Pairing of 16 active spin-½ fermions in an evenly spaced ladder of 4-fold levels: quasi-spin bounds

The model keeps six levels at ε = 0, 1, 2, 3, 4, 5 (in model units), with room for Ω = 2, 2, 2, 2, 2, 2 time-reversed pairs. All 16 spin-½ fermions are paired (seniority 0). With p_j pairs in level j, and S₊ = Σ S_j₊ creating a pair in any state,
H = 2 p₂ + 4 p₃ + 6 p₄ + 8 p₅ + 10 p₆ − G S₊S₋, G = 0.4.
Bound the lowest energy E in this sector.

Bounds are rounded outwards (lower ones down, upper ones up), and the terms that go into them to the safe side. Gaps come from the printed numbers, unless stated otherwise.

The levels are quasi-spins 1, 1, 1, 1, 1, 1, with S_j₊S_j₋ = p_j(Ω_j − p_j + 1). The Fermi sea p = (2, 2, 2, 2, 0, 0) gives E ≤ 24 − 0.4·(2·1 + 2·1 + 2·1 + 2·1) = 20.8. The total quasi-spin is ≤ 6, so its Casimir gives S₊S₋ ≤ 8·5 = 40 and E ≥ 24 − 0.4·40 = 8. The state φ that attains 40 fills each level to 2/3, and has energy (2/3)·60 − 16 ≤ 24.00.

Pair vibrations (RPA). Close the lowest four levels, with eight pairs and energy 24. Let b = S_j₋/√Ω_j above and S_j₊/√Ω_j below. Then b†b is at most the number of excitations and [b, b†] ≤ 1, so Bogoliubov's sum of squares for true bosons, if stable, still bounds H from below. Give the bosons the coupling 0.16, and bound the other 0.24 of G by the Casimir. The modes solve
2/z + 2/(z − 2) + 2/(z − 4) + 2/(z − 6) + 2/(8 − z) + 2/(10 − z) = 1/0.16.
At z = 6.784 the left side is at most 0.2949 + 0.4181 + 0.7184 + 2.5511 + 1.6448 + 0.6219 < 1/0.16, so this chemical potential is stable, and the roots below that are ≤ 0.256, 2.308, 4.379 and 6.784. Their shifts from the closed levels give the zero-point energy, so E ≥ 24 − (0.256 − 0) − (2.308 − 2) − (4.379 − 4) − (6.784 − 6) − 0.24·40 ≥ 12.67.

Cauchy–Schwarz. Here the hole ordering S₊S₋ = S₋S₊ + 4 does better. With weights w = 0.08, 0.1, 0.13, 0.2, 0.25, 0.24 of sum 1, S₋S₊ ≤ Σ S_j₋S_j₊/w_j, so H ≥ Σ f_j(p_j) − 1.6 with convex f_j:
f₁ = −(0.4/0.08)(p + 1)(2 − p), increments 0, 10.00
f₂ = 2 p − (0.4/0.1)(p + 1)(2 − p), increments 2.00, 10.00
f₃ = 4 p − (0.4/0.13)(p + 1)(2 − p), increments 4.00, 10.15
f₄ = 6 p − (0.4/0.2)(p + 1)(2 − p), increments 6.00, 10.00
f₅ = 8 p − (0.4/0.25)(p + 1)(2 − p), increments 8.00, 11.20
f₆ = 10 p − (0.4/0.24)(p + 1)(2 − p), increments 10.00, 13.33
The 8 smallest increments end at 10.00 (next: 10.00) and give p = (2, 2, 1, 2, 1, 0), so E ≥ 0 + 4 − 2.154 + 12 + 4.8 − 3.334 − 1.6 ≥ 13.71.

Two-level pieces. Write H as a sum of five pieces, each with one step of the spectrum and a share of G, so that E is at least the sum of their minima. With q pairs above level k, a piece is tridiagonal in q, for two quasi-spins that Perron–Frobenius makes maximal.
k | piece | quasi-spins | q | lowest ≥
1 | 2 q − 0.004 S₊S₋ | 1, 5 | 6 to 8 | 11.871
2 | 2 q − 0.056 S₊S₋ | 2, 4 | 4 to 8 | 6.526
3 | 2 q − 0.12 S₊S₋ | 3, 3 | 2 to 6 | 1.379
4 | 2 q − 0.148 S₊S₋ | 4, 2 | 0 to 4 | −2.220
5 | 2 q − 0.072 S₊S₋ | 5, 1 | 0 to 2 | −1.880
Piece 1 has diagonal (11.872, 13.88, 15.904) and off-diagonal −0.004·(√56, √48). Shifted by −11.871, its pivots are 0.00100, 1.11, 4.0 > 0.
Piece 2 has diagonal (6.656, 8.544, 10.656, 12.992, 15.552) and off-diagonal −0.056·(√80, √108, √84, √32). Shifted by −6.526, its pivots are 0.130, 0.0882, 0.288, 5.55, 9.0 > 0.
Piece 5 has diagonal (−1.728, −0.16, 1.696) and off-diagonal −0.072·(√48, √56). Shifted by 1.880, its pivots are 0.152, 0.0829, 0.076 > 0.
Summing all five, E ≥ 15.67.

Barta. No off-diagonal element of H is positive, so E is at least the least local energy Hψ/ψ of any ψ > 0. With the amplitude Π x_j^p_j on each placement of the 8 pairs, Hψ/ψ = Σ 2ε_j p_j − G[8 + (Σ p_j/x_j)(Σ (Ω_j − p_j) x_j)]. For x = 1, 0.824, 0.659, 0.486, 0.262, 0.199, the five lowest of the 90 fillings p and the highest are
(2, 2, 2, 0, 2, 0): 28 − 0.4·(8 + 15.096·1.37) ≥ 16.52
(2, 2, 2, 2, 0, 0): 24 − 0.4·(8 + 11.578·0.922) ≥ 16.53
(2, 2, 0, 0, 2, 2): 40 − 0.4·(8 + 22.112·2.29) ≥ 16.54
(0, 0, 2, 2, 2, 2): 56 − 0.4·(8 + 24.834·3.648) ≥ 16.56
(2, 0, 0, 2, 2, 2): 48 − 0.4·(8 + 23.8·2.966) ≥ 16.56
(0, 2, 2, 2, 0, 2): 44 − 0.4·(8 + 19.628·2.524) ≥ 20.98
So E ≥ 16.52.

The projected BCS state (S₁₊ + 0.78 S₂₊ + 0.57 S₃₊ + 0.37 S₄₊ + 0.2 S₅₊ + 0.13 S₆₊)⁸|0⟩/8! has a squared norm of about 0.00391, the t⁸ coefficient of (1 + t)² (1 + 0.6084 t)² (1 + 0.3249 t)² (1 + 0.1369 t)² (1 + 0.04 t)² (1 + 0.0169 t)². It has ⟨p⟩ ≈ 1.91, 1.85, 1.73, 1.42, 0.730, 0.361 and, from unrounded values, Σ 2ε_j⟨p_j⟩ ≤ 28.6099 and ⟨S₊S₋⟩ ≥ 27.3054, so E ≤ 28.6099 − 0.4·27.3054 ≤ 17.688. Barta's least and greatest local energies Hψ/ψ for a converged ψ > 0 (90 components, 20 ms) give 17.657 ≤ E ≤ 17.658, with ⟨p⟩ ≈ 1.91, 1.85, 1.73, 1.42, 0.735, 0.350. That upper bound is a gain of 3.142 on the sea, of which this projected state misses 0.95%.

The column G = 0.4 gives the gap from each lower bound above to 17.658, as a share of that gain. The other two use their own gains, and retuned, unrounded bounds.
method | G = 0.1 | G = 0.4 | G = 1.6 | time
Casimir | 3568% | 307% | 39% | <1 ms
bosons | 13% | 159% | 26% | 0.1 s
Cauchy–Schwarz | 600% | 126% | 54% | 60 ms
two-level pieces | 268% | 63% | 2.9% | 0.1 s
Barta | 200% | 36% | 1.5% | 60 ms